Smearing bounds for a quantum plasma of two species

Point charges Z fill space on a rigid background of charge density −3/(4πr_s³), with Coulomb forces, in Hartree units. We bound the ground-state energy per particle, ε, at r_s = 0.08, 0.4, 4 and 10.

Species | Fixed share | Z | Mass | Statistics
A | 0.2 | 1 | 1 | Bose
B | 0.8 | 2 | 8 | Bose

Bounds are rounded outwards (lower ones down, upper ones up), and each species' trial energy is rounded up. Gaps come from the printed numbers.

Following Lieb and Narnhofer, smear each charge over a radius R, with a share Q(y) of it within yR. By Newton's theorem that lowers the repulsion, and with the self-energies Z²α/R added the electrostatic energy is positive. Here α = (1 + ∫₀¹Q²/y² dy)/2. The background costs ZβR²/(2r_s³) more, with β = ∫₀¹y² dQ. The best R = r_s∛(Zα/β) bounds the potential energy by −cZ^(5/3)/r_s, where c = (3/2)∛(α²β).

(a) The density ∝ y(1 + y²) has Q = (3/5)y⁴ + (2/5)y⁶, so Q²/y² = (9/25)y⁶ + (12/25)y⁸ + (4/25)y¹⁰. Then 2α = 1 + 9/175 + 4/75 + 4/275 = 6464/5775, and β = 2/5 + 3/10 = 7/10. So ∛(α/β) = 0.9281 and c ≤ 0.9045.

(b) The density ∝ (1 + 4y²)(1 − y²) has Q = (35/38)y³ + (63/38)y⁵ − (30/19)y⁷, so Q²/y² = (1225/1444)y⁴ + (2205/722)y⁶ − (231/1444)y⁸ − (1890/361)y¹⁰ + (900/361)y¹². Then 2α = 1 + 245/1444 + 315/722 − 77/4332 − 1890/3971 + 900/4693 = 201950/154869, and β = 21/38 + 45/38 − 70/57 = 29/57. So ∛(α/β) = 1.086 and c ≤ 0.9004.

(c) The density ∝ (1 + 3y)(1 − y)² has Q = 4y³ + 3y⁴ − 12y⁵ + 6y⁶, so Q²/y² = 16y⁴ + 24y⁵ − 87y⁶ − 24y⁷ + 180y⁸ − 144y⁹ + 36y¹⁰. Then 2α = 1 + 16/5 + 4 − 87/7 − 3 + 20 − 72/5 + 36/11 = 633/385, and β = 12/5 + 2 − 60/7 + 9/2 = 23/70. So ∛(α/β) = 1.358 and c ≤ 0.9084.

The uniform ball has α = β = 3/5 and c = 9/10, the best of these. Here ⟨Z^(5/3)⟩ = 0.2 + 0.8 × 3.1748 = 2.7398, which one radius for all would raise to ∛(⟨Z²⟩²⟨Z⟩) = ∛(3.4² × 1.8) = 2.7505. The kinetic energy is dropped. From above, bosons take a Bogoliubov state or a bcc crystal of Gaussians. The species are either mixed but independent, or apart in neutral domains, and the table has each one's energy per particle.

r_s | 0.08 | 0.4 | 4 | 10
ε ≥, uniform balls of one radius | −30.95 | −6.189 | −0.6189 | −0.2476
ε ≥, (a) | −30.98 | −6.196 | −0.6196 | −0.2479
ε ≥, (b) | −30.84 | −6.168 | −0.6168 | −0.2467
ε ≥, (c) | −31.12 | −6.223 | −0.6223 | −0.2489
ε ≥, uniform balls with R ∝ ∛Z | −30.83 | −6.165 | −0.6165 | −0.2466
A mixed | −1.35 (Bogoliubov) | −0.345 (Bogoliubov) | −0.0462 (crystal) | −0.0272 (crystal)
B mixed | −12.46 (Bogoliubov) | −4.049 (crystal) | −0.5951 (crystal) | −0.2510 (crystal)
ε ≤, mixed | −10.23 | −3.308 | −0.4853 | −0.2062
A apart | −2.43 (Bogoliubov) | −0.650 (Bogoliubov) | −0.0825 (Bogoliubov) | −0.0426 (crystal)
B apart | −12.93 (Bogoliubov) | −4.155 (crystal) | −0.6170 (crystal) | −0.2606 (crystal)
ε ≤, apart | −10.83 | −3.454 | −0.5101 | −0.2170
best gap/(0.9⟨Z^(5/3)⟩/r_s) | 65% | 44% | 17% | 12%